Effective mass along ∇x from the ground state's density, in a tetragonal lattice with space group P4₂/mmc

In the infinite continuum, H = −∇² + (∇²√ρ)/√ρ has ground state √ρ, where

ρ = 1 − 0.4 C₁ + 0.4 C₂
C₁ = cos x + cos y
C₂ = cos x cos z − cos y cos z

The coordinates are the phases of the reciprocal basis vectors, in which ∇² = ∂x² + ∂y² + 1.5∂z². For small k along ∇x the lowest band is φ|k|². Bound φ = m/m*, which is also a mean-field condensate's superfluid fraction at this density.

Bounds are rounded outwards (lower ones down, upper ones up). Percentages come from the printed numbers.

For periodic u, the state √ρ exp(iκ(x + u)) has energy κ²J, where J = ⟨ρ|∇(x + u)|²⟩ is a mean over the cell. The best u is exact to order κ², so φ = min J. Subdividing the cell proves 0.19 ≤ ρ ≤ 1.81, so φ ≥ 0.19. By Cauchy–Schwarz, any conserved current also gives a lower bound. A uniform one gives φ ≥ 1/⟨1/ρ⟩ ≥ 0.69, and straight streamlines (Leggett) the mean of each line's harmonic mean, φ ≥ 0.85. At fixed x, ρ averages to 1 − 0.4 cos x, so the best u(x) gives the harmonic mean of that, φ ≤ 0.92.

Any u has a residual r = ∇·ρ∇(x + u), and correcting it would lower J by exactly ⟨r (−∇·ρ∇)⁻¹ r⟩. Replacing ρ there by its extremes puts the minimum between J − R/0.19 and J − R/1.81, where R = ⟨r (−∇²)⁻¹ r⟩. These eight waves are needed, with −∇²f = tf:

wave | t | mean square
f₁ = sin x | 1 | 1/2
f₂ = sin x cos z | 2.5 | 1/4
f₃ = sin x cos y | 2 | 1/4
f₄ = sin x cos y cos z | 3.5 | 1/8
f₅ = sin 2x | 4 | 1/2
f₆ = sin 2x cos z | 5.5 | 1/4
f₇ = sin x cos y cos 2z | 8 | 1/8
f₈ = sin 2x cos 2z | 10 | 1/4

∇x·∇C₁ = −f₁ and ∇x·∇C₂ = −f₂. So u = 0 has r = 0.4 f₁ − 0.4 f₂ and R = 0.4²×(1/2)/1 + 0.4²×(1/4)/2.5 ≈ 0.09600, giving 0.49 ≤ φ ≤ 0.95, which gains nothing from below. Next vary u in f₁ and f₂.

−∇·(C₁∇f₁) = f₃ + f₅
−∇·(C₂∇f₁) = −f₄ + f₆
−∇·(C₁∇f₂) = (5/2) f₄ + (7/4) f₆
−∇·(C₂∇f₂) = −(1/2) f₃ + (1/2) f₅ − 2 f₇ + (5/4) f₈

With coefficients c₁ and c₂, J = 1 − 0.4 c₁ + 0.2 c₂ + 0.5 c₁² + 0.625 c₂². Near its minimum, u = 0.4 f₁ − 0.16 f₂ has J ≈ 0.9040 and
r = 0.128 f₃ + 0.192 f₅ − 0.272 f₆ − 0.128 f₇ + 0.08 f₈.
Then R ≈ 0.0104 (its largest parts being 44% from f₅, 32% from f₆ and 20% from f₃), so 0.849 ≤ φ ≤ 0.899. The best u has the symmetry of ∇x·∇ρ, and all such waves up to a cutoff give:

symmetrized waves in u | J ≤ | φ ≥ | φ ≤ | width/(1 − φ) | time
3 with t ≤ 2.5 | 0.902 | 0.855 | 0.897 | 38% | 0.8 ms
7 with t ≤ 5 | 0.896 | 0.873 | 0.894 | 19% | 0.8 ms
18 with t ≤ 10 | 0.8909 | 0.8863 | 0.8904 | 3.7% | 0.7 ms
43 with t ≤ 18.5 | 0.88963 | 0.88911 | 0.88957 | 0.42% | 1 ms
96 with t ≤ 33.5 | 0.889491 | 0.889410 | 0.889483 | 0.066% | 2 ms
213 with t ≤ 58 | 0.8894674 | 0.8894618 | 0.8894668 | 0.0045% | 4 ms
470 with t ≤ 101 | 0.88946569 | 0.88946547 | 0.88946567 | 0.00018% | 13 ms

So 1.12427048 ≤ m*/m ≤ 1.12427074. Second order in ρ − 1 gives 1 − 0.09600, which is provably too high, by about 13% of 1 − φ. Along ∇z, φ lies in [0.945, 0.946], so that direction is lighter.

Changing the modulation gives:

ρ | second order | certified φ
1 − 0.2 C₁ + 0.2 C₂ | 0.976 | [0.975, 0.976]
1 + 0.4 C₂ | 0.984 | [0.983, 0.984]
1 − 0.4 C₁ | 0.920 | [0.911, 0.912]